Ising model on the cation lattice of the Th₃P₄ structure type, with J₁ and J₄

The infinite cation lattice of the Th₃P₄ structure type has sites (1,0,−2), (−2,1,0), (2,3,0), (0,−2,1), (3,0,2), (0,2,3), repeated with periods (4,4,4), (4,−4,4) and (−4,4,4), with metric R² = x² + y² + z². Each site has a spin σ = ±1, and H = Σ J σᵢσⱼ, counting each pair once, with couplings labelled by symmetry class.

class | R² | example | pairs per site
1 | 14 | (−2,1,0) to (0,−2,1) | 4
4 | 46 | (6,1,0) to (0,−2,1) | 4

Bound the ground-state energy per site, E₀, for (J₁, J₄) = (4, 1), (−3, 2) and (2, −1).

With spatial averages C = ⟨σᵢσⱼ⟩, the energy per site is E = 4J₁C₁ + 4J₄C₄. An inequality that holds in every state of a small cluster can be averaged over all the cluster's symmetry images. That makes it a linear constraint on these moments in any configuration, periodic or not. Below, a, b, c, … are the values on a cluster's sites, in order, and brackets give the classes of their pairs. Each step adds a constraint that the last optimum violates, and minimizes E again. The steps were picked from a wider search, with the final certificate known.

For (4, 1), E = 16C₁ + 4C₄. Term by term, E ≥ −20 at the moments (C₁, C₄) = (−1, −1).
On the equilateral triangle a (1,0,−2), b (−2,1,0), c (0,−2,1) [all pairs in class 1], ⟨(a+b+c)²⟩ = 3 + 6C₁ ≥ 1, as the sum is odd, so L₁ = 1 + 3C₁ ≥ 0. It was −2 at the last optimum; now linear programming gives E ≥ −28/3 at (−1/3, −1).
On the triangle a (6,1,0), b (0,−2,1), c (3,0,2) [ac, bc in class 1; ab in 4], (a+b+c)² ≥ 1 gives L₂ = 1 + 2C₁ + C₄ ≥ 0. It was −2/3; now E ≥ −20/3 at (−1/3, −1/3).
The certificate is E + 20/3 = (8/3)L₁ + 4L₂, in which no term is negative. From above, a search of periodic cells suggests σ = −1 only where x ≡ 1, 2 mod 4 (6-site cell). Per cell 16 of 24 and 16 of 24 pairs are antiparallel, which matches the optimum, so E₀ = −20/3.
Relative to the ordering energy (a uniformly random configuration’s energy minus this one’s), 20/3, the gap went 200%, 40%, 0, and dropping one constraint reopens it to 80% (L₁) or 40% (L₂). For general couplings the multipliers are (4J₁ − 8J₄)/3 on L₁ and 4J₄ on L₂. Varying J₄ alone, the proof holds for 0 ≤ J₄ ≤ 2. Below 0 the structure is beaten by σ = −1 only where x − z ≡ 1, 3, 6, 10, 13, 15 mod 16 (12-site cell), with moments (−1/3, 1/3).

For (−3, 2), E = −12C₁ + 8C₄. With L₁ and L₂, E ≥ −20 at (1, −1).
On the sites of L₂, (a+b−c)² ≥ 1 gives L₃ = 1 − 2C₁ + C₄ ≥ 0. It was −2; now E ≥ −8 at (0, −1).
On the tetrahedron a (−3,4,2), b (0,2,3), c (6,1,0), d (0,−2,1) [ab in 1; bc, cd, da in 4], one of a = b, b ≠ c, c ≠ d, d ≠ a must fail. Their failure rates obey (1 − C₁)/2 + 3(1 + C₄)/2 ≥ 1, or L₄ = 2 − C₁ + 3C₄ ≥ 0. It was −1; now E ≥ −36/5 at (1/5, −3/5).
On (6,1,0), (2,3,0), (0,2,3) [bc in 1; ab in a further class 2, with R² = 20; ac in 4], (a−b+c)² ≥ 1 gives 1 − C₁ + C₄ − C₂ ≥ 0. On a (6,1,0), b (0,−2,1), c (3,0,2), d (0,2,3), e (6,−1,4) [ac, bc, cd, ce in 1; ae, bd in 2; ab, ad, be, de in 4], ⟨(a+b−c+d+e)²⟩ = 5 − 8C₁ + 8C₄ + 4C₂ ≥ 1, so 1 − 2C₁ + 2C₄ + C₂ ≥ 0. Adding these two cancels C₂ and leaves L₅ = 2 − 3C₁ + 3C₄ ≥ 0. It was −2/5; now E ≥ −20/3 at (1/3, −1/3).
The certificate is E + 20/3 = 4L₃ + (4/3)L₅. Take σ = −1 only where x − z ≡ 1, 2, 3, 13, 14, 15 mod 16 (12-site cell). Per cell 16 of 48 and 32 of 48 pairs are antiparallel, which matches the optimum, so E₀ = −20/3.
Relative to the ordering energy, 20/3, the gap went 200%, 20%, 8.0%, 0, and dropping one constraint reopens it to 40% (L₃) or 8.0% (L₅). The simpler choice of σ = +1 everywhere has moments (1, 1), so the certificate's nonzero term is L₅ = 2, and it lies (4/3)·2 = 8/3 above the lower bound.

For (2, −1), E = 8C₁ − 4C₄. With L₁ to L₅, E ≥ −20/3 at (−1/3, 1).
On the tetrahedron a (0,−2,1), b (6,1,0), c (0,2,3), d (−3,−4,2) [da in 1; ab, bc, cd in 4], one of a = b, b = c, c = d, d ≠ a must fail. Their failure rates obey 3(1 − C₄)/2 + (1 + C₁)/2 ≥ 1, or L₆ = 2 + C₁ − 3C₄ ≥ 0. It was −4/3; now E ≥ −44/9 at (−1/3, 5/9).
On a (4,2,−3), b (1,0,−2), c (−1,4,−2), d (4,−2,−1), e (4,6,−1), f (−2,1,0), g (6,1,0), k (2,3,0), l (0,−2,1), m (0,6,1), o (3,0,2), p (5,4,2), r (0,2,3), add these lines, whose means follow the arrows:
  2(bl + do + ek + km) + ab + ak + bf + ck + cm + dg + ep + fl + go + kp + kr + or − (bk + ko) → 18C₁
  −(af + cl + dp + gr) − 2(be + bm + df + eo + gl + mo) → −16C₄
  2(bo + em) + ad + lr − (bc + fk + gk + op) − 2dl → 0, in class 2
  ce + mp − (eg + fm) → 0, in a further class 3, with R² = 30
  cd + lp − (ef + gm) → 0, in a further class 7, with R² = 62
Over 2¹³ states the least sum is −14, so L₇ = 7 + 9C₁ − 8C₄ ≥ 0. It was −4/9; now E ≥ −14/3 at (−1/3, 1/2).
The certificate is E + 14/3 = (7/6)L₁ + (1/2)L₇. Take σ = −1 only at (3,0,−6), (−4,2,−3), (−1,4,−2), (1,8,−2), (4,−2,−1), (6,1,0), (2,3,0), (0,−2,1), (−5,0,2), (5,4,2), (0,2,3), (6,−1,4), (2,5,4), (−4,2,5), (1,0,6), (4,−2,7), (−2,1,8), (2,3,8), with periods (8,8,0), (8,−8,0), (4,4,12) (36-site cell). Per cell 96 of 144 and 40 of 144 pairs are antiparallel, and the moments are (−1/3, 4/9), so −14/3 ≤ E₀ ≤ −40/9. The gap, (1/2)·(4/9) = 2/9, comes from L₇ = 4/9. The search did not close it.
Relative to the ordering energy, 40/9, the gap went 50%, 10%, 5.0%, and dropping one constraint widens it to 26% (L₁) or 10% (L₇). The simpler choice of σ = −1 only where x − z ≡ 1, 3, 6, 10, 13, 15 mod 16 (12-site cell) has moments (−1/3, 1/3), so the certificate's nonzero term is L₇ = 4/3, and it lies (1/2)·(4/3) = 2/3 above the lower bound.

The searches whose results were kept took 0.7 s.